The dipole moment μ_z of N,N-dimethylformamide from density matrices under an energy cap

N,N-Dimethylformamide, C₃H₇NO, has the SMILES CN(C)C=O, whose order numbers its heavy atoms. The conformer taken has these (x, y, z) in Å and their images under x → −x: C1 (0, −0.03, 1.38), N2 (0, 0.14, −0.07), C3 (0, −1.05, −0.89), C4 (0, 1.40, −0.61), O5 (0, 2.45, 0.02), H on C1 (−0.89, −0.58, 1.70), H on C1 (0, 0.96, 1.83), H on C3 (−0.89, −1.66, −0.70), H on C3 (0, −0.76, −1.95), H on C4 (0, 1.37, −1.71). Ĥ is the Coulomb Hamiltonian of 8 electrons (32 more are frozen) in 8 orbitals: 15a′² 3a″² 16a′² 4a″² of Hartree–Fock (RHF) in cc-pVDZ, and the lowest 4 of the 12 virtual combinations closest to the STO-3G space. Its rounded integrals define a finite-basis problem, not the continuum one. Energies are in mEh, with totals counted from E(RHF) = −247.008 Eh. The Fock levels are 15a′ −537 (37% on H), 3a″ −523 (44% on O5), 16a′ −421 (76% on O5), 4a″ −370 (54% on N2), 5a″ 282 (62% on C4), 17a′ 522 (35% on C1), 18a′ 532 (35% on C3) and 19a′ 560 (46% on H). Percentages are uncertified weights of orbitals on atoms (all H together) and, below, of vectors in excitations i → a of the RHF determinant (only the largest are listed).

ψ is the lowest of 900 ¹A′ states (in Cs), and A is the dipole moment μ_z, Σqz over all charges q, about the centre of nuclear charge (in D). Operators are projected on these states. Enclose ⟨A⟩ in ψ by semidefinite programs over the 583 elements of the one- and two-electron density matrices, given the electron number N, the spin S and an upper bound U on the energy. Bounds are rounded outwards. Widths are taken from the printed bounds; other table entries, intermediate steps and diagnostics use unrounded values.

The one-electron matrix of A has the rounded eigenvalues −4.16, −1.39, −1.24, 0.03, 0.54, 1.76, 2.52, 4.26, and the frozen electrons add 4.03. Filling the unrounded ones from either end with 4 pairs gives A₋ = −9.5 ≤ A ≤ A₊ = 22.2. Shell by shell, RHF gives 4.032 (frozen electrons) − 2×2.950 (15a′) − 2×0.226 (3a″) + 2×0.897 (16a′) − 2×0.237 (4a″) ≈ −1.00. Every state has ⟨O†O⟩ ≥ 0 for O ~ aa (D), a†a† (Q) and a†a (G), and ⟨O†O + OO†⟩ ≥ 0 for aaa (T1) and a†aa (T2). For O ~ a†a that keep its spin and spatial symmetry, the eigenstate ψ also obeys 13 Brillouin equations ⟨[Ĥ, O]⟩ = 0 (B) and, being the lowest, stability, ⟨[O†, [Ĥ, O]]⟩ ≥ 0 (St). So ⟨A⟩ lies between the extremes of A over all density matrices that pass these tests and have ⟨Ĥ⟩ ≤ U; no gap is needed. With U = −23.65, from full CI, verified dual solutions give these intervals, whose widths are in units of 0.202, the distance from RHF's −1.000 to the uncertified true −0.798:
conditions | largest block | seconds | energy ≥ | ⟨A⟩ | width
D and occupations ≤ 2 | 21 | 0.43 | −3040 | [−9.5, 17.2] | 130
DQ | 21 | 0.53 | −47 | [−2.2, 1.2] | 17
DQG | 34 | 1.0 | −25.8 | [−1.25, −0.31] | 4.7
DQG + B | 34 | 1.1 | −25.8 | [−0.88, −0.67] | 1.0
DQG + T1 + T2 | 260 | 38 | −23.689 | [−0.87, −0.73] | 0.69
DQG + T1 + T2 + B | 260 | 35 | −23.689 | [−0.810, −0.784] | 0.13

B removes 78% of the DQG width. It cannot raise the energy bound, since the relaxed set is closed under orbital rotations. T1 and T2 take the distance from that bound to U from 2.15 to 0.039, for which a square-root law predicts a width of 0.94×√(0.039/2.15) ≈ 0.13; it is 0.14. Keeping occupations between 0 and 2, DQG + B gives [−0.89, −0.63] without D, [−0.91, −0.52] without Q and [−1.1, 0.3] without G.

On states of this N and S, with the squares O†O sorted by O's spin, the DQG certificates read, with rounded multipliers, A + 1.25 ⪰ 0.111(U − Ĥ) + squares, whose mean in ψ includes 43% from singlet G, 32% from triplet G and 9.9% from singlet D; and −0.31 − A ⪰ 0.115(U − Ĥ) + squares, whose mean in ψ includes 44% from singlet G, 29% from triplet G and 10% from singlet D. DQG's extreme one-electron density matrices (uncertified) differ most in:
element | of A | at the minimum | in ψ | at the maximum
3a″–5a″ | 1.42 | 0.011 | 0.045 | 0.080
15a′–19a′ | 1.65 | −0.034 | −0.001 | 0.034
16a′–18a′ | 1.37 | −0.019 | 0.009 | 0.043
15a′–17a′ | 1.31 | −0.030 | 0.0002 | 0.031
The minimum has |⟨[Ĥ, O]⟩| = 57 for the rotation of 15a′ into 19a′, and a violated doublet T2 condition, led by a†(3a″) a(4a″) a(5a″). The maximum has |⟨[Ĥ, O]⟩| = 59 for the rotation of 15a′ into 19a′, and a violated doublet T2 condition, led by a†(3a″) a(4a″) a(5a″).

Looser caps give these intervals, beside the extremes over genuine states under the same cap:
cap U | all ¹A′ states (uncertified) | DQG | DQG + B | DQG + B + St
none | – | [−9.5, 22.2] | [−4.8, 18.6] | [−3.3, 10.4]
0 (RHF) | [−2.3, 0.8] | [−2.4, 1.0] | [−1.07, −0.34] | [−1.06, −0.34]
−23.2 (CISD) | [−1.01, −0.58] | [−1.3, −0.2] | [−0.89, −0.66] | [−0.89, −0.66]
−23.65 (full CI) | [−0.819, −0.776] | [−1.25, −0.31] | [−0.88, −0.67] | [−0.88, −0.67]

Under the RHF and CISD caps, DQG + B gives a narrower interval than perfect knowledge of which density matrices belong to states would. With no cap, B and St leave 43% of DQG's interval, and B alone 74%. The RHF value, −1.0001, is first excluded by DQG + B, and DQG + T1 + T2 + B proves that correlation in this space raises ⟨A⟩ by 0.190 to 0.217 D. ⟨A⟩ is negative, as DQG is the first to prove.